Using the spin of an open shell in a 2-RDM bound: 5 electrons in 6 orbitals of H₂B···CH₃···CHO with C1 2.80 Å from B and 1.62 Å from C8

The reacting complex H₂B···CH₃···CHO, with C1 2.80 Å from B and 1.62 Å from C8, in a straight line. Bond lengths in Å: B–H6 1.16. We keep 5 electrons in 6 localized ROHF/6-31G orbitals of the doublet, and freeze the other 26. Filled in the mean field: 1 = σ(B–H6), 2 = σ(C1–C8). Half filled: 3 = sp(B). Empty: 4 = p(B), 5 = σ*(C1–C8), 6 = σ*(B–H6).

H = Σ h_pq E_pq + ½ Σ (pq|rs)(E_pq E_rs − δ_qr E_ps), where E_pq = a_p†a_q + b_p†b_q, and a and b annihilate up and down electrons. Our bounds are for this finite model, defined by these rounded integrals, with h_pq = h_qp, (pq|rs) = (qp|rs) = (rs|pq) and all others zero. Repulsion integrals under 3 were replaced by their mean field. All energies are in millihartree.
h11 = −1862, h22 = −1797, h33 = −1446, h44 = −1371, h55 = −996, h66 = −1023, h12 = 7, h13 = −33, h15 = −8, h16 = −33, h23 = 20, h25 = −44, h26 = 3, h35 = −2, h36 = −50, h56 = −9
(11|11) = 628, (11|22) = 132, (11|33) = 383, (11|44) = 411, (11|55) = 140, (11|66) = 585, (22|22) = 653, (22|33) = 181, (22|44) = 147, (22|55) = 598, (22|66) = 135, (33|33) = 511, (33|44) = 431, (33|55) = 194, (33|66) = 398, (44|44) = 482, (44|55) = 156, (44|66) = 417, (55|55) = 596, (55|66) = 143, (66|66) = 590
(13|13) = 32, (14|14) = 39, (16|16) = 136, (23|23) = 6, (25|25) = 152, (34|34) = 41, (35|35) = 8, (36|36) = 34, (46|46) = 28
(11|13) = −26, (11|15) = 3, (11|16) = −48, (11|23) = −16, (11|25) = 16, (11|35) = 28, (11|36) = 43, (22|13) = 11, (22|16) = 10, (22|23) = 38, (22|25) = −19, (22|26) = −3, (22|35) = −33, (22|36) = −3, (33|13) = 36, (33|15) = 6, (33|16) = 66, (33|23) = −25, (33|25) = 28, (33|35) = 35, (33|36) = −9, (44|13) = 14, (44|15) = 4, (44|16) = 72, (44|23) = −19, (44|25) = 20, (44|35) = 32, (44|36) = −6, (55|13) = 13, (55|16) = 12, (55|23) = 32, (55|35) = −29, (55|36) = −4, (66|13) = −27, (66|16) = −55, (66|23) = −17, (66|25) = 17, (66|35) = 30, (66|36) = 30
(13|15) = 4, (13|16) = 30, (13|25) = 3, (13|36) = 10, (14|34) = 20, (14|45) = 3, (14|46) = 29, (16|23) = −4, (16|25) = 3, (16|35) = 7, (16|36) = −27, (23|25) = −14, (23|35) = −5, (25|35) = 15, (34|45) = 5, (34|46) = 12, (36|56) = 4

How cheaply can we narrow the window on the energy E of the lowest doublet, and how much comes from its spin alone? The variational 2-RDM (two-electron reduced density matrix) lower bound, or bootstrap, is a semidefinite program. Its unknowns are the one- and two-body moments (expectation values), and it minimizes ⟨H⟩ under conditions that the true state meets. The moments that it finds, the minimizer, need not be those of any state. They can be taken real, and averaged over spin rotations and the changes of orbitals' signs that leave H unchanged. For an open shell, averaging over rotations makes the program smaller but the bound weaker. We start with the sum rules ⟨N⟩ = 5, ⟨E_pq N⟩ = 5⟨E_pq⟩ and ⟨S²⟩ = ¾, and with ⟨O†O⟩ ≥ 0 for every O that removes two electrons (the P condition), adds two (Q) or moves one (G). Our plan from the start is to take the state with Sz = S in place of the average over rotations. In the first step we compare that with some cheap conditions, and then we set a target for the gap. At each later step we try further conditions, going on to larger ones, up to a limit, if none gains much. We shortlist them by their results, and from that list keep the cheapest that meets the target, or else the cheapest that gains at least two thirds as much as the best.

For orbital 1, say, α1 = a1†a1, β1 = b1†b1, α1′ = 1 − α1, n1 = E11, m1 = 2 − n1, q1 = n1 − 1, S1 is its spin, and z1, s1 and d1 project on zero, single and double occupation. A configuration lists the number of electrons in each orbital. The upper bound comes from a trial state, here the lowest doublet eigenvector, at −5894.912. Its main configurations, with their weights rounded down, are 221000 97.9%, 201020 0.88%, 021002 0.63%, 120200 0.21%, 021200 0.13%, 022001 0.06%. Numbers are computed in floating point unless they are called proved. Proved bounds are rounded outwards. Unproved energies and gains can be off by 1 in their last digit, as we round them so that they add up. Working uses the printed numbers, an expectation value given without working uses the unrounded moments, and a 0 may be a small number rounded.

Step 1. P, Q and G give −5897.289, which leaves a gap of 2.377. We show a few of the moments, rounded, in units of 10⁻⁴. We mostly pick ones that differ a lot from the trial state's, or that a test below depends on.
moment | meaning | trial state | minimizer
q3 | excess electrons in sp(B) | −20 | −95
m1m2 | holes in σ(B–H6) times holes in σ(C1–C8) | 4 | 124
m1n4 | holes in σ(B–H6) times electrons in p(B) | 101 | 210
S3·S5 | spin correlation of sp(B) and σ*(C1–C8) | −1 | 21
S3·S6 | spin correlation of sp(B) and σ*(B–H6) | −1 | 11
S4·S6 | spin correlation of p(B) and σ*(B–H6) | 0 | 5
E41² | a pair from σ(B–H6) to p(B) | −734 | −1011
Against the trial state, the minimizer changes the terms of H that move no electrons by +2.76. Among the others, it saves most on moving a pair from σ(B–H6) to p(B) (−1.08), then a pair from σ(B–H6) to σ*(B–H6) (−0.89), then two electrons from σ(B–H6) and sp(B) to p(B) (−0.67).

In this step we search separately for inequalities that involve the total spin, and reserve up to two numbered tests for them, even if other kinds of test promise more. To find the other numbered tests, we scan thousands of simple inequalities and equations at the minimizer, and pick a few that it breaks, favouring short ones with a large estimated gain.

(1) Let T = S5 + S6, the spin of σ*(C1–C8) and σ*(B–H6), and R = S − T. They must couple to spin ½, so T·S = ½(S² + T² − R²) is 0 if T² = 0, and otherwise has these ranges: T² = ¾, −¼ to ¾; T² = 2, −½ to 1. So T² − T·S ≥ 0.
⟨T·R⟩ = ⟨S1·S5 + S2·S5 + S3·S5 + S4·S5 + S1·S6 + S2·S6 + S3·S6 + S4·S6⟩ = 1 + 0 + 21 + 1 + (−1) + 1 + 11 + 5 = 39
With T·S = T² + T·R, ⟨T² − T·S⟩ = ⟨−T·R⟩ = −39, which is impossible. The trial state gives 1.7.

(2) While σ*(B–H6) holds one electron, the other orbitals have spin 0 or 1, to make ½ in all. Then S6·S = ½(S² + S6² − (S − S6)²) is ¾ or −¼. So S6·S ≤ ¾ s6.
⟨S6·S⟩ = ⟨¾ s6 + S1·S6 + S2·S6 + S3·S6 + S4·S6 + S5·S6⟩ = ¾(9) + (−1) + 1 + 11 + 5 + 0 = 22.75
⟨¾ s6 − S6·S⟩ = ¾(9) − 22.75 = −16, which is impossible. The trial state gives 0.9.

(3) An odd number of electrons in σ(B–H6), p(B) and σ*(B–H6) leaves a net spin. With Y = m1 − n4 − n6 + 1 and T = S1 − S4 + S6, Y + 2Tz is odd, so its square is at least 1, and averaging over rotations gives 3Y² + 4T² ≥ 3.
⟨Y²⟩ = ⟨1 + 3 m1 − n4 − n6 + 2 z1 + 2 d4 + 2 d6 − 2 m1n4 − 2 m1n6 + 2 n4n6⟩ = 10000 + 3(221) − 143 − 173 + 2(107) + 2(66) + 2(82) − 2(210) − 2(343) + 2(77) = 9905
⟨T²⟩ = ⟨¾ s1 + ¾ s4 + ¾ s6 − 2 S1·S4 + 2 S1·S6 − 2 S4·S6⟩ = ¾(7) + ¾(11) + ¾(9) − 2(1) + 2(−1) − 2(5) = 6.25
⟨3Y² + 4T² − 3⟩ = 3(9905) + 4(6.25) − 30000 = −260, which is impossible. The trial state gives 113. Mixing in 260/373 ≈ 70% of the trial state would repair it, so alone it can close at most that much of the gap.

Erdahl's T2 condition is ⟨O†O + OO†⟩ ≥ 0 for any sum O of products of a creator followed by two annihilators. The three-body terms cancel. T2′ extends T2 by letting each of its two squares add its own single annihilators, on any of the same orbitals, to O. Braces limit O to some orbitals. Three sets in braces give the orbitals for each of O's three factors. Doublet or quartet limits O to that spin. We can ask that a few orbitals have a positive reduced density matrix, with only the electron numbers and spins that the other orbitals can complete. Its higher moments are new unknowns, shared with any other condition on those orbitals.
A condition's cost is its number of Lagrange multipliers: one for an equation or inequality, and r(r + 1)/2 for each spin block with r rows, which makes 2034 for P, Q and G. Its least eigenvalue is that of its matrix at the current minimizer, in the moments' units, with a row for each distinct product of operators. Its gain is the rise in the bound when we add it and solve again. A density matrix has a row for each allowed state. Higher moments are chosen to make the least eigenvalue as large as possible, even where kept conditions share them.
Instead of averaging over rotations, we can take the member |ψ⟩ of the multiplet with Sz = S. Its up and down moments are then separate unknowns, the sum rules say that N↑ − 3, N↓ − 2 and S₊ = Σ a_p†b_p annihilate it, and each block has one change in Sz instead of one spin.
To search for good orbitals for a type of condition, we estimate the gains of many choices, solve with up to three of the most promising, and list the best. Other candidates may just take the orbitals of a numbered test. In all we solve with 15 conditions, and list 10.
condition | cost | least eigenvalue | gain
(1) alone | 1 | – | 0.037
(3) alone | 1 | – | 0.211
(2) for every choice of orbitals | 6 | – | 0.420
(1) for every choice of orbitals | 15 | – | 0.487
density matrix of {1,4,6} | 104 | −1.7 | 0.644
quartet T2 on {1,3,4,6} | 300 | −29 | 0.983
density matrices of {1,3,4}, {1,3,6}, {1,4,6} and {3,4,6} | 416 | −3.4 | 1.972
T2′ on {1,3,6}†{1,3}{1,3,6} | 510 | −41 | 1.202
quartet T2 on {1,3,4,6}†{1,3,4,5,6}{2,3,4,5,6} | 1830 | −30 | 1.302
P, Q and G for Sz = S | 5772 | – | 2.081
Taking Sz = S gains most in this table, but we put a low cap on the others' cost. Adding all of T1 instead, as defined below, would gain 1.605 at a cost of 2695. As planned, we take Sz = S from now on, and the gap falls to 0.296. We set a target of 0.07.

Step 2. The unit is now 10⁻⁵.
moment | meaning | trial state | minimizer
m1n4 | holes in σ(B–H6) times electrons in p(B) | 1005 | 1216
m2n4 | holes in σ(C1–C8) times electrons in p(B) | 14 | 1362
α3 − β3 | spin density of sp(B) | 99569 | 99409
α4 − β4 | spin density of p(B) | 0 | 129
E63m1 | an electron from sp(B) to σ*(B–H6), times holes in σ(B–H6) | 419 | 478

T1 is like T2, but for products of three annihilators. The negative eigenvalues of the whole T1 matrix, over spin orbitals, add up to −2513 in those units, with most weight on products of the orbitals 224 (18%), 156 (9%), 355 (7%) and 125 (7%). Those of T2 add up to −14854, led by 5†24 (12%), 2†35 (5%), 5†25 (5%) and 4†55 (3%).

(4) X = β4 + α6 − α1′ takes integer values, so X(X − 1) ≥ 0.
⟨½X(X − 1)⟩ = ⟨α1′ − α1′β4 − α1′α6 + β4α6⟩ = 887 − 179 − 784 + 46 = −30, which is impossible. The trial state gives 0.6.

(5) This tests the amplitude for moving an electron from sp(B) to σ*(B–H6) with the T2 operators u = b6†a1a6 and v = b3†a1a6, writing (u,v) for ⟨u†v + vu†⟩.
(u,u) = ⟨α1α6β6′ + α1′α6′β6⟩ = ⟨α6 − α1′α6 + α1′β6 − α6β6⟩ = 807 − 784 + 658 − 695 = −14, which is already impossible
(v,v) = ⟨α1β3′α6 + α1′β3α6′⟩ = ⟨α6 + α1′β3 − α1′α6 − β3α6⟩ = 807 + 84 − 784 − 96 = 11
(u,v) = ⟨b6†b3α1′ − b6†b3α6⟩ = 214 − 181 = 33
For O = 2u − v, (O,O) = 4(−14) + 11 − 4(33) = −177, which is impossible. The trial state gives 5.5.

(6) In a doublet, the spins of σ(B–H6) and σ*(B–H6) are correlated equally along every axis, since 3 S1z S6z − S1·S6 has spin 2, which can't couple ½ to ½.
⟨3 S1z S6z − S1·S6⟩ = ⟨−½ α1′α6 + ½ β1′α6 + ½ α1′β6 + a1†b6†b1a6 − ½ β1′β6⟩ = −½(784) + ½(799) + ½(658) + (−4) − ½(705) = −20, which is impossible.

Spin-resolved P, Q and G count only the part of O|ψ⟩ whose spin equals its Sz = M ≥ 0. With O′ = [S₊, O] and O″ = [S₊, O′], its squared norm is ⟨O†O⟩ − ⟨O′†O′⟩/(2M + 2) + ⟨O″†O″⟩/(2(2M + 2)(2M + 3)). The quadrupole sum rules say that all two-body operators of spin 2 have zero expectation in a doublet.
We solve with 16 conditions, and list 11.
condition | cost | least eigenvalue | gain
(4) alone | 1 | – | 0.032
T2 on {3,6}†{1}{6} | 48 | −36 | 0.055
(4) for every choice of orbitals | 60 | – | 0.037
T2 on {3,6} | 116 | −46 | 0.007
T1 on {1,4}{1,4}{5,6} | 116 | −57 | 0.124
quadrupole sum rules | 120 | – | 0.120
T2′ on {3,6}†{1}{6} | 162 | −36 | 0.055
T1 on {1,3,4,6} | 620 | −115 | 0.165
spin-resolved P | 786 | −4.6 | 0.010
spin-resolved Q | 786 | −53 | 0.012
spin-resolved G | 3294 | −40 | 0.102
We keep T1 on {1,4}{1,4}{5,6}, and the gap falls to 0.172.

Step 3.
moment | meaning | trial state | minimizer
m1m2 | holes in σ(B–H6) times holes in σ(C1–C8) | 39 | 967
m2n4 | holes in σ(C1–C8) times electrons in p(B) | 14 | 924
α3 − β3 | spin density of sp(B) | 99569 | 99510
α4 − β4 | spin density of p(B) | 0 | 39
E61E53 | electrons from σ(B–H6) to σ*(B–H6) and from sp(B) to σ*(C1–C8) | −737 | −1372

The negative eigenvalues of T1 add up to −1235, led by 224 (11%), 355 (11%), 125 (10%) and 245 (9%). Those of T2 add up to −7942, led by 5†24 (7%), 2†35 (7%), 5†25 (6%) and 5†55 (3%).

(7) In a doublet, the spins of sp(B) and σ*(B–H6) are correlated equally along every axis, since 3 S3z S6z − S3·S6 has spin 2, which can't couple ½ to ½.
⟨3 S3z S6z − S3·S6⟩ = ⟨½ α3α6 − ½ β3α6 − ½ α3β6 + a3†b6†b3a6 + ½ β3β6⟩ = ½(677) − ½(96) − ½(638) + 13 + ½(5) = −13, which is impossible.

We solve with 14 conditions, and list 10.
condition | cost | least eigenvalue | gain
T1 on {2,3,5} | 92 | −84 | 0.012
T2 on {3,6} | 116 | −18 | 0.002
quadrupole sum rules | 120 | – | 0.036
T2′ on {2,3,5}†{2}{2,5} | 354 | −27 | 0.010
T1 on {1,3,4,6} | 620 | −46 | 0.041
spin-resolved Q | 786 | −9.0 | 0.006
spin-resolved P | 786 | −5.7 | 0.006
T2 on {1,3,5}†{2,5}{2,3,5} | 1212 | −148 | 0.026
T1 on {2}{1,2,5,6}{1,2,3,4,5} | 1280 | −36 | 0.037
spin-resolved G | 3294 | −25 | 0.036
We keep the quadrupole sum rules, and the gap falls to 0.136.

Step 4.
moment | meaning | trial state | minimizer
m1m2 | holes in σ(B–H6) times holes in σ(C1–C8) | 39 | 985
m1n5 | holes in σ(B–H6) times electrons in σ*(C1–C8) | 42 | 964
α3 − β3 | spin density of sp(B) | 99569 | 99537
α4 − β4 | spin density of p(B) | 0 | 16
E61E53 | electrons from σ(B–H6) to σ*(B–H6) and from sp(B) to σ*(C1–C8) | −737 | −1306
Against the trial state, the minimizer changes the terms of H that move no electrons by +0.245. Among the others, it saves most on moving two electrons from σ(B–H6) and sp(B) to σ*(C1–C8) and σ*(B–H6) (−0.080), then an electron from σ(C1–C8) to σ*(C1–C8) (−0.055), then a pair from σ(C1–C8) to σ*(C1–C8) (−0.040).

The negative eigenvalues of T1 add up to −743, led by 224 (15%), 355 (13%), 125 (10%) and 245 (6%). Those of T2 add up to −5799, led by 5†24 (8%), 5†25 (7%), 2†35 (7%) and 5†55 (4%).

(8) This tests the amplitude for moving an electron from sp(B) to σ*(C1–C8) with the T2 operators u = a1†b2b5 and v = a1†b2b3.
(u,u) = ⟨α1′β2β5 + α1β2′β5′⟩ = ⟨β2′ − α1′β2′ + α1′β5 − β2′β5⟩ = 948 − 206 + 183 − 915 = 10
(v,v) = ⟨α1′β2β3 + α1β2′β3′⟩ = ⟨β2′ − α1′β2′ + α1′β3 − β2′β3⟩ = 948 − 206 + 81 − 52 = 771
(u,v) = ⟨b5†b3α1′ − b5†b3β2′⟩ = −32 − (−132) = 100
For O = 8u − v, (O,O) = 64(10) + 771 − 16(100) = −189, which is impossible. The trial state gives 318.

We solve with 22 conditions, and list 12. From a long list like this one we also drop some at random, but never the best of all.
condition | cost | least eigenvalue | gain
(8) with any coefficients | 3 | −3.3 | 0.001
T2 on {1}†{2}{3,5} | 48 | −8.1 | 0.001
T2 on {2,4} | 116 | −24 | 0.000
T2′ on {2,3,5}†{2}{2,5} | 354 | −13 | 0.008
T1 on {1,3,4,6} | 620 | −27 | 0.030
spin-resolved Q | 786 | −3.0 | 0.002
spin-resolved P | 786 | −5.7 | 0.011
density matrices of {1,3,4}, {1,3,6}, {2,3,5} and {2,4,5} | 872 | – | 0.073
T2 on {2,3,5}†{2,5}{2,3,5} | 1212 | −180 | 0.021
T2′ on {3,5}†{2,5}{1,2,3} | 1750 | −169 | 0.024
T1 on {1,3,4,5,6} | 2660 | −36 | 0.059
spin-resolved G | 3294 | −14 | 0.032
The last addition has raised the gain of spin-resolved P from 0.006 to 0.011. We keep the density matrices of {1,3,4}, {1,3,6}, {2,3,5} and {2,4,5}, and the gap falls to 0.063.

That meets the target. All three spin-resolved conditions and the quadrupole sum rules, in place of our additions, would leave 0.132. Leaving out each addition in turn would lose 0.008, 0.005 and 0.073. So the quadrupole sum rules, the costliest that the target can spare, could now be dropped, which would save 120 and leave a gap of 0.068. For comparison, P, Q and G for Sz = S would leave 0.039 with all of T1 at a cost of 8610, or 0.000 with all of T2′ at a cost of 109632.

For the conditions that we kept, the Lagrange multipliers write H as a constant plus terms with nonnegative expectation values (a sum-of-squares certificate, too long to print). Rounding them and the trial state, checking in exact arithmetic and rounding the result outwards proves −5894.975 ≤ E ≤ −5894.911.
Evaluating the certificate in the trial state shows where the remaining gap is, rounded so as to add up: 0.011 in P, 0.001 in Q, 0.031 in G, 0.004 in T1 on {1,4}{1,4}{5,6} and 0.016 in the density matrices of {1,3,4}, {1,3,6}, {2,3,5} and {2,4,5}. The other condition has under 0.001.